Bose–Bose mixture on the two-leg ladder at filling 1/2 + 1/2

Each site of the infinite two-leg ladder holds any number of bosons a and b, with n = n_a + n_b. A site has 2 leg bonds and 1 rung bond.
H = −Σ_leg K_ij − ½ Σ_rung K_ij + Σ u_i, with K_ij = a_i†a_j + ¼b_i†b_j + h.c. and u = ¾n_a(n_a − 1) + ¾n_b(n_b − 1) + (9/4)n_a n_b.
Bound e, the lowest energy per site at mean density ⟨n_a⟩ = 1/2 and ⟨n_b⟩ = 1/2.

Bounds and percentage ranges are rounded outwards (lower ends down, upper ends up). Gaps and other percentages come from the printed numbers.

Anderson's bound writes H as a sum of overlapping cluster Hamiltonians h, each at least its lowest level. A chemical potential handles the density: replacing u by v = u + 1.2n_a − 0.6n_b shifts e by 0.3. Each h conserves N = Σ n, so small N can be diagonalized (levels at or near the minimum are rounded down, to certified floors). For the tail of large N, h is bounded by a sum of one-site floors, since K_ij ≤ κ_i + κ_j with κ = n_a + ¼n_b, and minimizing over the composition gives u ≥ ¾n² − ¾n. Of the coefficients of n_a and n_b, the lower is used for n.
A leg bond has h = −K₁₂ + 0.4(v₁ + v₂). On |a, b⟩, |ab, 0⟩ (symmetrized) it is [0.24, −5/4; −5/4, 1.14]. For N = 0…4 the lowest levels, with their (N_a, N_b), are 0, −0.52 (1, 0), −0.7631 (0, 2), −0.724 (0, 3), −0.405 (0, 4). For whole n the floor is 0.3n² − 0.82n ≥ 0.7n − 1.86 on each end, so h ≥ 0.7N − 3.72, which is at least −0.22 from N = 5 on.
A rung bond has 1/2 times the h of a leg bond.
So e ≥ −0.3 − 0.7631 + 1/2 × (−0.3816) ≥ −1.254.

For the star of bonds around a site, let h be 0.63u + 0.6n_a − 0.25n_b at the centre, plus the mean of 0.33u + 0.65n_a − 0.06n_b − K over its 2 leg neighbours, plus 0.04u + 0.21n_a + 0.02n_b − 0.25K for its rung neighbour. For N = 0…9 the lowest levels, with their (N_a, N_b), are 0, −0.356 (0, 1), −0.487 (0, 2), −0.552 (3, 0), −0.556 (0, 4), −0.519 (0, 5), −0.441 (0, 6), −0.324 (0, 7), −0.168 (0, 8), 0.026 (0, 9). For whole n the floor is 0.4725n² − 1.1225n ≥ 0.2n − 0.85 on the centre, 0.12375n² − 0.29875n ≥ 0.2n − 0.5025 on each of 2 tips and 0.03n² − 0.0725n ≥ 0.2n − 0.6125 on one tip, so h ≥ 0.2N − 2.4675, which is at least −0.4675 from N = 10 on. The stars add up to H with u replaced by u + 1.46n_a − 0.29n_b, so e ≥ −0.585 − 0.556 ≥ −1.141.

Trial states bound e from above. The best Gutzwiller product of one-site states that was found without phase separation has probabilities P(0), P(1), … ≈ 0.239, 0.546, 0.192, 0.022, 0.001, <0.001, … with |⟨a⟩| = 0.67 and |⟨b⟩| = 0.64. From its unrounded amplitudes, on-site energy 0.483 and hopping −1.398 give e ≤ −0.915. Products of clusters of 2 sites, holding 1/2 of the leg bonds, give −0.932. Matrix-product states of bond dimension 2, 4 and 8 give −0.944, −1.054 and −1.055. Separating the species, each at density 1, in a matrix-product state, gives 1/2 × (−1.9325) + 1/2 × (−0.2238), or e ≤ −1.078.

In the table, a cluster's bonds first have equal weights within a class, each with its share of its ends. Then each u, n_a, n_b and bond gets its own weight. The chemical potential is optimized for every entry. Sectors up to the listed N (lower for a row's smaller clusters) are certified one by one, on symmetric states, which hold the lowest level by Perron–Frobenius. Gaps from the reweighted bounds to −1.078 are relative to T = 1.44, the size of the hopping energy in the phase-separated state.
clusters | sites | N ≤ | states in the largest sector | e ≥ (equal) | e ≥ (reweighted) | gap | seconds
bonds | 2, 2 | 18 | 50 | −1.254 | −1.254 | 12% | 1
pairs of adjacent bonds of one class + rung bonds | 3, 2 | 8 | 117 | −1.198 | −1.189 | 7.7% | 0.5
stars | 4 | 10 | 1640 | −1.143 | −1.139 | 4.2% | 2
4-rings | 4 | 10 | 784 | −1.162 | −1.162 | 5.8% | 0.8

Once averaged over the lattice's symmetries, a state has the same ⟨n⟩, ⟨u⟩ and ⟨K⟩ throughout each class, and reweighting exploits that. The optimum of the equally weighted stars has these uncertified averages:
part | averages | its best share of the class's u or K
α: 1 site of degree 3 | ⟨n⟩ = 1.00, ⟨u⟩ = 0.342 | 0.63
β: 2 sites of degree 1 | ⟨n⟩ = 1.00, ⟨u⟩ = 0.304 | 0.33
γ: 1 site of degree 1 | ⟨n⟩ = 0.99, ⟨u⟩ = 0.264 | 0.04
2 leg bonds α–β | ⟨K⟩ = 1.18 | 1.00
1 rung bond α–γ | ⟨K⟩ = 1.14 | 1.00
After reweighting, ⟨u⟩ = 0.325 on sites, ⟨K⟩ = 1.17 on leg bonds and ⟨K⟩ = 1.16 on rung bonds. Leaving the weights of n or of u unoptimized gives −1.141 or −1.143. With all weights free, also making equivalent sites agree on every P(n) up to n = 4 adds nothing visible. At the reweighted optimum (−1.139) the 4-site cluster has N = 4. Thus −1.139 ≤ e ≤ −1.078, and the Gutzwiller bound is too high by 11% to 16% of T.

With the hopping scaled by s, using reweighted stars:
s | e ≥ | Gutzwiller e ≤
1/4 | −0.141 | −0.054
1/2 | −0.440 | −0.273
3/4 | −0.780 | −0.574
5/4 | −1.510 | −1.271
3/2 | −1.885 | −1.635
2 | −2.647 | −2.378
As e is concave in s, the true hopping energy at s = 1 is at least (−2.647 + 1.078)/1 = −1.569 and at most (−1.078 + 0.44)/0.5 = −1.276.